24 spin-polarized electrons on Haldane's sphere at 2l = 38 with V₃ repulsion

N = 24 spin-polarized electrons share the 39 orbitals of one Landau level on a sphere, a finite shell with l = 19. That is one flux quantum above the value 2l = (5/3) N − 3 of the Read–Rezayi ν = 3/5 state. With n_m the number of pairs of angular momentum 2l − m (m odd), and Haldane's pseudopotentials V_m as coefficients,
H = n₃.
Bound the ground-state energy E.

Bounds are rounded outwards (lower ones down, upper ones up), and the certificate's constant down. Gaps come from the printed numbers.

The 19 numbers n_m ≥ 0 sum to 276. Spread evenly over the pair states they give 26.45, the mean energy of all 2.5×10¹⁰ states. The occupations 001111111111110000000000011111111111100 of the L_z orbitals give E ≤ 21.52. An unrestricted determinant (0.5 s) gives E ≤ 21.12. Gaps to the best upper bound are given as shares of the 5.33 gained below that mean.

Minimizing ⟨H⟩ over mean n_m, under conditions that every state obeys, bounds E from below. The rank-k density multipole has the square G_k = 24 + 2 Σ R_k(m) n_m ≥ 0, where the 6j symbol in R_k(m) = 39(−1)^m{19 19 38−m; 19 19 k} makes it a polynomial in x = (38 − m)(39 − m)/760 − 1: R₁ = x, R₂ = (2280 x² + 3 x − 760)/1517. The 15 holes form h_m = n_m − (3/13) w_m ≥ 0 pairs in a channel of w_m states, so n₁ ≥ 225/13, n₃ ≥ 213/13, n₅ ≥ 201/13 and so on.
The G_k with k ≤ 10 leave the bound at the trivial 0.
Each row gives the bound, and the multipole that its minimum violates most, both from unrounded n_m.
conditions | E ≥ | gap | worst multipole | time
G_k, k ≤ 10 | 0.00 | 396% | G₁₁ = −60 | 9 ms
G_k, k ≤ 12 | 4.35 | 315% | G₁₆ = −38 | 10 ms
G_k, k ≤ 16 | 4.70 | 308% | G₁₇ = −36 | 40 ms
G_k, k ≤ 20 | 5.85 | 286% | G₂₄ = −19 | 60 ms
G_k, k ≤ 28 | 6.64 | 272% | G₃₆ = −0.10 | 70 ms
G_k, k ≤ 38 | 6.64 | 272% | all ≥ 0 | 0.1 s
all G_k, holes | 16.38 | 89% | all ≥ 0 | 2 s

A rounded certificate for the full linear program subtracts
h₃
from H, leaving the constant 16.38461 and pair energies ≥ 0.00000. So E ≥ 0 + 16.38461 ≥ 16.38. The best trial state's excess of 4.74 over that sits, by unrounded values, in h₃ (100%).

For cubic O, O†O + OO† has no three-body part, so it constrains the n_m too. Its positivity for O = a†a†a† (T1: 53 blocks up to 7×7, 0.1 s) leaves the bound as it is. Adding O = a†a†a (T2: 57 blocks up to 19×19, 0.3 s) gives 16.96 (gap 78%). In all, 16.96 ≤ E ≤ 21.12, with the lower bound from the run with T2, whose own certificate isn't printed.

The mean n_m for m ≤ 19 at each optimum, and the structure factor from all the unrounded n_m (uncertified):
m | x | spread evenly | linear program | + T1, T2 | best trial
1 | 0.85 | 27.94 | 22.48 | 25.91 | 27.15
3 | 0.66 | 26.45 | 16.38 | 16.97 | 21.11
5 | 0.48 | 24.96 | 41.22 | 33.03 | 23.57
7 | 0.31 | 23.47 | 28.59 | 21.54 | 24.63
9 | 0.14 | 21.98 | 18.80 | 27.96 | 25.03
11 | −0.01 | 20.49 | 12.69 | 22.10 | 23.78
13 | −0.14 | 19.00 | 22.34 | 15.46 | 20.90
15 | −0.27 | 17.51 | 11.83 | 17.26 | 18.17
17 | −0.39 | 16.02 | 13.86 | 16.53 | 15.58
19 | −0.50 | 14.53 | 19.73 | 12.64 | 13.21
G_k/24 for k = 1, …, 12, linear program: 0, 0, 0, 0, 0.83, 1.96, 0, 0.29, 0, 0, 0.74, 1.50.
+ T1, T2: 0.01, 0.05, 0.15, 0.57, 1.09, 0.46, 0.34, 0.24, 0.19, 0.24, 0.35, 0.57.
Best trial: 0.06, 0.10, 0.20, 1.16, 0.41, 0.28, 0.30, 0.32, 0.35, 0.40, 0.44, 0.50.

Adding ⟨H⟩ ≤ 21.12 and extremizing each quantity proves that every ground state has 22.20 ≤ ⟨n₁⟩ ≤ 30.90, 1.37 ≤ ⟨G₄⟩ ≤ 42.04 and G₁ ≤ 23.7. As L(L + 1) = 380 G₁, its angular momentum is L ≤ 94, out of a possible 180.